Saturation field of competing exchange on the ruby lattice, J = (0.4, −1)

Spins 1/2 sit on the infinite ruby lattice (3.4.6.4). Its 2D cell has six sites (A1 to A6), and A4(0,1) is A4 shifted by (0,1) cells. Each cell's twelve bonds form two symmetry classes:
class 1, J₁ = 0.4: A1–A3, A1–A6, A2–A4, A2–A5, A3–A6, A4–A5 (making triangles)
class 2, J₂ = −1: A1–A2, A1–A4(0,1), A2–A3(−1,0), A3–A5(0,1), A4–A6(−1,0), A5–A6 (making hexagons)
H = Σ J Sᵢ·Sⱼ − h Σ Sᶻᵢ counts each bond once, with ħ = 1. Bound h*, the least h at which the fully polarized state is a ground state.

Bounds are rounded outwards (lower ones down, upper ones up), and a tiny safety margin can shift even round values. Gaps come from the printed bounds.

Let p₁, p₂ average the singlet projector Π = 1/4 − S·S by class, and n average ν = 1/2 − Sᶻ. A cell's energy exceeds the polarized state's by −2.4 p₁ + 6p₂ + 6hn. Since 0 ≤ Πᵢⱼ ≤ νᵢ + νⱼ, and the antiferromagnetic couplings sum to 0.8 at A1, h* ≤ 0.8.

Give a magnon, or one flipped spin, the amplitudes u = −5, −6, −5, 5, 5, 6 on A1, A2, A3, A4, A5, A6, changing sign with each step along the second axis. A bond's Π is then (Δu)²/2, and by class Σ(Δu)² is 4 × 11² = 484 and 4 × 1² = 4. So h* ≥ (0.4 × 484 − 4)/(2 × 172) = 237/430 > 0.551.

This optimized state lies below the polarized one for h under its entry, by interval arithmetic.
state | h* ≥
one magnon, with Bloch phases (120°, −120°) per cell | 0.599
A search for compact bound states of two, three or four magnons found none that beats one magnon.

Spread the coefficients of −2.4 p₁ + 6p₂ + 6hn over a cluster to make an operator W, perhaps with added terms whose weights cancel over equivalent places. If W ≥ 0, then summing its symmetry copies shows that no state lies below the polarized one, so h* ≤ h. Here is one of 12 clusters tried with tuned weights, the best trade-off of bound and simplicity in its size range:
I, A1 with its four neighbours: A1, A3, A6, A2, A4(0,1)
The table has the best h at which a search by Newton's method certified each, to 0.001, with the number of free weights in brackets.
cluster | sites | equal weights | tuned weights | added pair terms | added three-site terms | gap relative to 0.599 | seconds
I | 5 | 1.001 | 0.601 (3) | 0.601 (5) | 0.601 (6) | 0.33% | 0.3

At h = 0.61, number the sites of I from 1 to 5 and share out these weights evenly:
Π, class 1, total −2.4: −1.6 over 1–2, 1–3; −0.8 over 2–3
Π, class 2, total 6: 6 over 1–4, 1–5
ν, total 3.66: 1.2 over 1; 2.46 over 2, 3; 0 over 4, 5
With 1 to 5 flipped spins, W's lowest levels are 0.0042, 0.099, 0.25, 1.2, 3.7. Interval Cholesky factorization proves W ≥ 0.0041 outside the polarized state, where it vanishes, so h* ≤ 0.61. The table's 0.601 comes from a separate certificate at that h, with the weights tuned to seven decimals.

The best upper bound is the table's entry for I with tuned weights, whose certificate isn't printed. So 0.599 ≤ h* ≤ 0.601. The two sides are only 0.002 apart.